Building the Kantorovich potential of three electrons on 9 sites of a honeycomb lattice

A finite lattice model has three electrons, at most one per site. Along two unit vectors at 60°, the sites are A (2,0), B (0,1), C (2,1), D (3,1), E (0,2), F (1,2), G (3,2), H (1,3), J (2,3):

     A
  B   C D
   E F   G
      H J

The Coulomb pair energy 120/r is rounded to w = 120, 69, 60, 45, 40, 35, 33 at squared distances r² = 1, 3, 4, 7, 9, 12, 13. The mean occupations are ρ = A 0.6, B 0.2, C 0.4, D 0.2, E 0.4, F 0.6, G 0.2, H 0.2, J 0.2. A plan is a mixture of configurations (lists of occupied sites) with these means, and V is the least mean repulsion of any plan. No quantum state with these occupations has less.

The pair energies are
   B   C   D   E   F   G   H   J
A 69 120  69  60  69  45  45  40
B     60  40 120  69  33  45  35
C        120  69 120  69  69  60
D             45  69 120  60  69
E                120  40  69  45
F                     60 120  69
G                         69 120
H                            120

Given any potential u on the sites, call a configuration's repulsion minus its sum of u its net energy. If c is the lowest of the 84 net energies, averaging gives V ≥ c + Σ u_i ρ_i. Start from u = 0. The lowest configurations are ABJ, BDJ, so V ≥ c = 69 + 40 + 35 = 144.

If every lowest configuration has at most k electrons in a set S, but ρ(S) > k, raising u on S by δ gains δ(ρ(S) − k), until a fuller configuration ties. Each step scans many sets for an S with a large gain. It lists the configurations that are lowest, then one that ties with them soonest and its present net energy.
1. S = ACDF has ρ = 1.8 but gets 1 from ABJ, BDJ. ADE has 2 there, at 174, so δ = 30. Now u = (30, 0, 30, 30, 0, 30, 0, 0, 0), c = 114, V ≥ 168.
2. S = CEFH has ρ = 1.6 but gets at most 1 from ABJ, ADE, ADH, AFG, BDJ. AEH has 2 there, at 174 − 30 = 144, so δ = 30. Now u = (30, 0, 60, 30, 30, 60, 0, 30, 0), c = 84, V ≥ 186.
3. S = ABCEF has ρ = 2.2 but gets at most 2 from ADE, ADH, AEH, AFG, BCH, CEJ, DEH. ABF has 3 there, at 207 − 30 − 60 = 117, so δ = 33. Now u = (63, 33, 93, 30, 63, 93, 0, 30, 0), c = 18, V ≥ 192.6.
4. S = CDF has ρ = 1.2 but gets at most 1 from ABF, ADE, AEH, AFG, BCH, CEJ. ADF has 2 there, at 207 − 63 − 30 − 93 = 21, so δ = 3. Now u = (63, 33, 96, 33, 63, 96, 0, 30, 0), c = 15, V ≥ 193.2.
5. S = EFH has ρ = 1.2 but gets 1 from ABF, ADE, ADF, AFG, BCH, CEJ. AEH has 2 there, at 174 − 63 − 63 − 30 = 18, so δ = 3. Now u = (63, 33, 96, 33, 66, 99, 0, 33, 0), c = 12, V ≥ 193.8.

The lowest configurations can now be mixed into ρ, and such a plan attains the bound:
probability | configuration | repulsion | sum of u
0.2 | ABF | 69 + 69 + 69 = 207 | 195
0.2 | ADF | 69 + 69 + 69 = 207 | 195
0.2 | AFG | 69 + 45 + 60 = 174 | 162
0.2 | CEH | 69 + 69 + 69 = 207 | 195
0.2 | CEJ | 69 + 60 + 45 = 174 | 162
Hence V = 0.2·207 + 0.2·207 + 0.2·174 + 0.2·207 + 0.2·174 = 193.8, which is 105.68 below the mean field, Σ_{i<j} w_ij ρ_i ρ_j = 299.48. Relative to that 105.68, the gap was 47% initially, 24% after step 1, 1.1% after step 3 and 0.57% after step 4.

An error in the potential leaves the bound valid, at this price:
change | a lowest configuration | change in c | change in Σ u_i ρ_i | loss
u_A + 5 | ABF | −5 | 3 | 2
u_A − 5 | BCH | 0 | −3 | 3
u_C + 5 | BCH | −5 | 2 | 3
u_C − 5 | ABF | 0 | −2 | 2
u_B + 5 | ABF | −5 | 1 | 4
u_B − 5 | ADE | 0 | −1 | 1
u_G + 5 | AFG | −5 | 1 | 4
u_G − 5 | ABF | 0 | −1 | 1